Mean-field theory and entanglement in the XXZ model on a triangle with a tail

Each site has a spin ½ with Pauli matrices X, Y, Z, and a string is a product of these. Is the lowest energy of a product of single-site states also a lower bound on the lowest eigenvalue E₀?
  (a) H = −X₁X₂ − Y₁Y₂ − 2X₁X₃ − 2Y₁Y₃ − 2X₂X₃ − 2Y₂Y₃ − 3X₃X₄ − 3Y₃Y₄ + 3Z₁Z₂ + 2Z₁Z₃ + 2Z₂Z₃ + 3Z₃Z₄
  (b) H = X₁X₂ + Y₁Y₂ + X₁X₃ + Y₁Y₃ + X₂X₃ + Y₂Y₃ + 3X₃X₄ + 3Y₃Y₄ − 3Z₁Z₂ + Z₁Z₃ + Z₂Z₃ + Z₃Z₄

Bounds are rounded outwards (lower ones down, upper ones up). Percentages come from the rounded numbers as printed.

(a) Such a product, with Bloch vectors (xᵢ, yᵢ, zᵢ), has the energy E = −x₁x₂ − y₁y₂ − 2x₁x₃ − 2y₁y₃ − 2x₂x₃ − 2y₂y₃ − 3x₃x₄ − 3y₃y₄ + 3z₁z₂ + 2z₁z₃ + 2z₂z₃ + 3z₃z₄. Each vector has length at most 1, so with one Lagrange multiplier for each site,
  L = 3(x₁² + y₁² + z₁²) + 3(x₂² + y₂² + z₂²) + 7(x₃² + y₃² + z₃²) + 3(x₄² + y₄² + z₄²) ≤ 16,
and completing the squares gives
  2E + L = 3(−x₃ + x₄)² + 3(−y₃ + y₄)² + 3(z₃ + z₄)² + (−x₁ − x₂ + 2x₃)² + 2(x₁ − x₂)² + (−y₁ − y₂ + 2y₃)² + 2(y₁ − y₂)² + (z₁ + z₂ + 2z₃)² + 2(z₁ + z₂)².
So every product of single-site states, and every mixture of them, has E ≥ −8.

Now allow entanglement, and start from the state with X₁X₂ = X₃X₄ = Y₃Y₄ = 1, Z₁Z₂ = −1. With c = cos θ and s = sin θ, U = exp(iθG/2) has U†PU = cP + i·sPG if P anticommutes with G. Apply U in turn for
  G = Y₁Z₃X₄, c₁ = 12/13, s₁ = −5/13
  G = X₂Z₃Y₄, c₂ = 12/13, s₂ = 5/13
Only products of the fixed strings have nonzero means in the starting state, so ⟨X₁X₂⟩ = ⟨X₃X₄⟩ = c₁ = 12/13, ⟨Y₁Y₂⟩ = ⟨Y₃Y₄⟩ = c₂ = 12/13, ⟨X₁X₃⟩ = c₁s₂ = 60/169, ⟨Y₁Y₃⟩ = −s₁c₂ = 60/169, ⟨X₂X₃⟩ = s₂ = 5/13, ⟨Y₂Y₃⟩ = −s₁ = 5/13, ⟨Z₁Z₂⟩ = ⟨Z₃Z₄⟩ = −c₁c₂ = −144/169, ⟨Z₁Z₃⟩ = 0, ⟨Z₂Z₃⟩ = s₁s₂ = −25/169. This gives ⟨H⟩ = −12/13 − 12/13 − 2·(60/169) − 2·(60/169) − 2·(5/13) − 2·(5/13) − 3·(12/13) − 3·(12/13) + 3·(−144/169) + 2·(−25/169) + 3·(−144/169) = −2662/169 ≤ −15.7514. That is 97% deeper than the bound on products. So mean-field theory gives no lower bound, and every ground state is entangled.

On any set of mutually anticommuting strings P, Σ⟨P⟩² ≤ 1, because the operator Σ⟨P⟩P has the mean Σ⟨P⟩² and squares to that same number. These inequalities can be added with weights. The weighted sets
  1 × {Y₁Y₂, X₂X₃, Z₁Z₃}
  1 × {X₁X₂, Y₁Y₃, Z₂Z₃}
  3 × {Y₁Y₃, X₂X₃, Z₁Z₂}
  1 × {Y₁Y₃, X₃X₄, Z₂Z₃}
  2 × {Y₂Y₃, X₃X₄, Z₁Z₃}
  3 × {X₁X₃, Y₂Y₃, Z₃Z₄}
  2 × {X₁X₃, Y₃Y₄, Z₂Z₃}
  1 × {X₂X₃, Y₃Y₄, Z₁Z₃}
add up to ⟨X₁X₂⟩² + ⟨Y₁Y₂⟩² + 5⟨X₁X₃⟩² + 5⟨Y₁Y₃⟩² + 5⟨X₂X₃⟩² + 5⟨Y₂Y₃⟩² + 3⟨X₃X₄⟩² + 3⟨Y₃Y₄⟩² + 3⟨Z₁Z₂⟩² + 4⟨Z₁Z₃⟩² + 4⟨Z₂Z₃⟩² + 3⟨Z₃Z₄⟩² ≤ 14. By Cauchy–Schwarz, with each squared coupling divided by its coefficient in that sum,
  ⟨H⟩² ≤ 14·(1 + 1 + 4/5 + 4/5 + 4/5 + 4/5 + 9/3 + 9/3 + 9/3 + 4/4 + 4/4 + 9/3) = 1344/5,
so all states have ⟨H⟩ ≥ −16.3952.

Hence −16.3952 ≤ E₀ ≤ −15.7514, a gap of 4.1% of the trial energy's depth below the spectrum's mean (at 0). Numerically (uncertified) E₀ ≈ −15.7980, so the lower bound has 93% of the slack.

(b) Here E = x₁x₂ + y₁y₂ + x₁x₃ + y₁y₃ + x₂x₃ + y₂y₃ + 3x₃x₄ + 3y₃y₄ − 3z₁z₂ + z₁z₃ + z₂z₃ + z₃z₄. With
  L = 4(x₁² + y₁² + z₁²) + 4(x₂² + y₂² + z₂²) + 4(x₃² + y₃² + z₃²) + 3(x₄² + y₄² + z₄²) ≤ 15,
we have
  2E + L = 3(x₃ + x₄)² + 3(y₃ + y₄)² + (1/3)(z₃ + 3z₄)² + (x₁ + x₂ + x₃)² + 3x₁² + 3x₂² + (y₁ + y₂ + y₃)² + 3y₁² + 3y₂² + (1/4)(4z₁ − 3z₂ + z₃)² + (7/4)(z₂ + z₃)² + (5/3)z₃².
So every product of single-site states has E ≥ −15/2 = −7.5.

Now allow entanglement, and start from the state with X₁X₂ = X₃X₄ = Y₃Y₄ = −1, Z₁Z₂ = 1. Apply U in turn for
  G = Z₁X₃Y₄, c₁ = 24/25, s₁ = −7/25
  G = Y₁Z₃X₄, c₂ = 24/25, s₂ = −7/25
Then ⟨X₁X₂⟩ = ⟨X₃X₄⟩ = −c₁c₂ = −576/625, ⟨Y₁Y₂⟩ = c₁ = 24/25, ⟨X₁X₃⟩ = 0, ⟨Y₁Y₃⟩ = c₁s₂ = −168/625, ⟨X₂X₃⟩ = −s₁s₂ = −49/625, ⟨Y₂Y₃⟩ = s₂ = −7/25, ⟨Y₃Y₄⟩ = −c₁ = −24/25, ⟨Z₁Z₂⟩ = c₂ = 24/25, ⟨Z₁Z₃⟩ = s₁c₂ = −168/625, ⟨Z₂Z₃⟩ = s₁ = −7/25, ⟨Z₃Z₄⟩ = −c₂ = −24/25. This gives ⟨H⟩ = −576/625 + 24/25 − 168/625 − 49/625 − 7/25 + 3·(−576/625) + 3·(−24/25) − 3·(24/25) − 168/625 − 7/25 − 24/25 = −10.6224. That is 42% deeper than the bound on products, so the ground state is entangled.

The weighted sets
  1 × {Y₁Y₂, X₂X₃, Z₁Z₃}
  1 × {X₁X₂, Y₁Y₃, Z₂Z₃}
  3 × {Y₁Y₃, X₂X₃, Z₁Z₂}
  3 × {Y₂Y₃, X₃X₄, Z₁Z₃}
  1 × {X₁X₃, Y₂Y₃, Z₃Z₄}
  3 × {X₁X₃, Y₃Y₄, Z₂Z₃}
add up to ⟨X₁X₂⟩² + ⟨Y₁Y₂⟩² + 4⟨X₁X₃⟩² + 4⟨Y₁Y₃⟩² + 4⟨X₂X₃⟩² + 4⟨Y₂Y₃⟩² + 3⟨X₃X₄⟩² + 3⟨Y₃Y₄⟩² + 3⟨Z₁Z₂⟩² + 4⟨Z₁Z₃⟩² + 4⟨Z₂Z₃⟩² + ⟨Z₃Z₄⟩² ≤ 12. By Cauchy–Schwarz,
  ⟨H⟩² ≤ 12·(1 + 1 + 1/4 + 1/4 + 1/4 + 1/4 + 9/3 + 9/3 + 9/3 + 1/4 + 1/4 + 1) = 162,
so all states have ⟨H⟩ ≥ −9√2 ≥ −12.7280.

Hence −12.7280 ≤ E₀ ≤ −10.6224, a gap of 20% of the trial energy's depth below the spectrum's mean (at 0). Numerically E₀ ≈ −10.6449, so the lower bound has 99% of the slack.